Completing the square for a quartic potential on the line

(a) A particle on the line has H = −d²/dx² + V with V = x⁴/4 − x²/2 + 4|x| (ħ²/2m = 1). E₀ is its lowest energy. Bound E₀ from below by factorizing H, and from above by a trial state.
(b) As in (a), with V = x⁴/2 − x²/2 + 4|x|.
(c) As in (a), with V = 2x⁴ − x²/2 + 4|x|.

Bounds are rounded outwards (lower ones down, upper ones up). Gaps, and the percentages by which bounds miss, come from the rounded numbers as printed.

(a) The ground state has no node, so work among even states. By symmetry all formulas are written for x > 0.

For real W(x), integrating ‖ψ′ + Wψ‖² by parts gives H = A†A + U, with A = d/dx + W and U = V + W′ − W² (W(0) = 0 leaves no boundary term). As A†A ≥ 0, E₀ ≥ inf U, and a number lies under U if the difference can be written with no negative term.

With W = ax, U = x⁴/4 − (a² + 1/2)x² + 4x + a, and inf U is largest near a = 1.58. For W = 3x/2,
  W′ = 3/2 and W² = 9x²/4
  U = x⁴/4 − 11x²/4 + 4x + 3/2
  U − 3/2 = x⁴/4 − 11x²/4 + 4x = x(x − 2)²(x/4 + 1) + x²/4 ≥ 0
so E₀ ≥ 3/2 = 1.5.

With W = bx² + ax, U = (1/4 − b²)x⁴ − 2abx³ − (a² + 1/2)x² + (2b + 4)x + a, and inf U is largest near a = 2.14 and b = −0.500. For W = 25x/12 − x²/2,
  W′ = 25/12 − x and W² = x⁴/4 − 25x³/12 + 625x²/144
  U = 25x³/12 − 697x²/144 + 3x + 25/12
  U − 25/12 = 25x³/12 − 697x²/144 + 3x = (25/12)x(x − 6/5)² + 23x²/144 ≥ 0
so E₀ ≥ 25/12 > 2.083.

Upper bound. The mean energy of any trial state is at least E₀. The state ψ = e^(−a²x²/2) has ⟨xⁿ⁺²⟩/⟨xⁿ⟩ = (n + 1)/(2a²) and ⟨x⟩ = 1/(√π·a), and kinetic energy a²/2. So ⟨H⟩ = a²/2 + 3/(16a⁴) − 1/(4a²) + 4/(√π·a), which has a minimum near a = 1.30, and a = 4/3 gives E₀ ≤ 8/9 + 243/4096 − 9/64 + 3/√π < 2.501.

So 2.083 ≤ E₀ ≤ 2.501, a gap of 17% of the zero-point energy. Numerically (uncertified) E₀ ≈ 2.4908. On the same scale the lower bounds 1.500 and 2.083 miss it by 40% and 16%, and the upper by 0.41%. In the numerical state, and for the last W, ⟨A†A⟩ makes up 1% of E₀ − 25/12 and ⟨U − 25/12⟩ the other 99%.

(b) With W = ax, U = x⁴/2 − (a² + 1/2)x² + 4x + a, and inf U is largest near a = 1.81. For W = 7x/4,
  W′ = 7/4 and W² = 49x²/16
  U = x⁴/2 − 57x²/16 + 4x + 7/4
  U − 7/4 = x⁴/2 − 57x²/16 + 4x = x(x − 3/2)²(x/2 + 519/352) + (9/352)x(x − 31/6)² ≥ 0
so E₀ ≥ 7/4 = 1.75.

With W = bx² + ax, U = (1/2 − b²)x⁴ − 2abx³ − (a² + 1/2)x² + (2b + 4)x + a, and inf U is largest near a = 2.30 and b = −0.707. For W = 23x/10 − 7x²/10,
  W′ = 23/10 − 7x/5 and W² = 49x⁴/100 − 161x³/50 + 529x²/100
  U = x⁴/100 + 161x³/50 − 579x²/100 + 13x/5 + 23/10
  U − 23/10 = x⁴/100 + 161x³/50 − 579x²/100 + 13x/5 = x(x − 1)²(x/100 + 7/20) + (289/100)x(x − 15/17)² ≥ 0
so E₀ ≥ 23/10 = 2.3.

Upper bound. The state ψ = e^(−a²x²/2) has ⟨xⁿ⁺²⟩/⟨xⁿ⟩ = (n + 1)/(2a²) and ⟨x⟩ = 1/(√π·a), and kinetic energy a²/2. So ⟨H⟩ = a²/2 + 3/(8a⁴) − 1/(4a²) + 4/(√π·a), which has a minimum near a = 1.36, and a = 4/3 gives E₀ ≤ 8/9 + 243/2048 − 9/64 + 3/√π < 2.560.

So 2.300 ≤ E₀ ≤ 2.560, a gap of 10% of the zero-point energy. Numerically (uncertified) E₀ ≈ 2.5542. On the same scale the lower bounds 1.750 and 2.300 miss it by 31% and 10%, and the upper by 0.23%. In the numerical state, and for the last W, ⟨A†A⟩ makes up 5% of E₀ − 23/10 and ⟨U − 23/10⟩ the other 95%.

(c) With W = ax, U = 2x⁴ − (a² + 1/2)x² + 4x + a, and inf U is largest near a = 2.35. For W = 7x/3,
  W′ = 7/3 and W² = 49x²/9
  U = 2x⁴ − 107x²/18 + 4x + 7/3
  U − 7/3 = 2x⁴ − 107x²/18 + 4x = x(x − 1)²(2x + 4) + x²/18 ≥ 0
so E₀ ≥ 7/3 > 2.333.

With W = bx² + ax, U = (2 − b²)x⁴ − 2abx³ − (a² + 1/2)x² + (2b + 4)x + a, and inf U is largest near a = 2.54 and b = −0.665. For W = 5x/2 − x²/2,
  W′ = 5/2 − x and W² = x⁴/4 − 5x³/2 + 25x²/4
  U = 7x⁴/4 + 5x³/2 − 27x²/4 + 3x + 5/2
  U − 5/2 = 7x⁴/4 + 5x³/2 − 27x²/4 + 3x = x(x − 2/3)²(7x/4 + 5/6) + 4x(x − 77/96)² + 389x/6912 ≥ 0
so E₀ ≥ 5/2 = 2.5.

Upper bound. The state ψ = e^(−a²x²/2) has ⟨xⁿ⁺²⟩/⟨xⁿ⟩ = (n + 1)/(2a²) and ⟨x⟩ = 1/(√π·a), and kinetic energy a²/2. So ⟨H⟩ = a²/2 + 3/(2a⁴) − 1/(4a²) + 4/(√π·a), which has a minimum near a = 1.53, and a = 3/2 gives E₀ ≤ 9/8 + 8/27 − 1/9 + 8/(3√π) < 2.815.

So 2.500 ≤ E₀ ≤ 2.815, a gap of 11% of the zero-point energy. Numerically (uncertified) E₀ ≈ 2.8101. On the same scale the lower bounds 2.333 and 2.500 miss it by 17% and 11%, and the upper by 0.17%. In the numerical state, and for the last W, ⟨A†A⟩ makes up 6% of E₀ − 5/2 and ⟨U − 5/2⟩ the other 94%.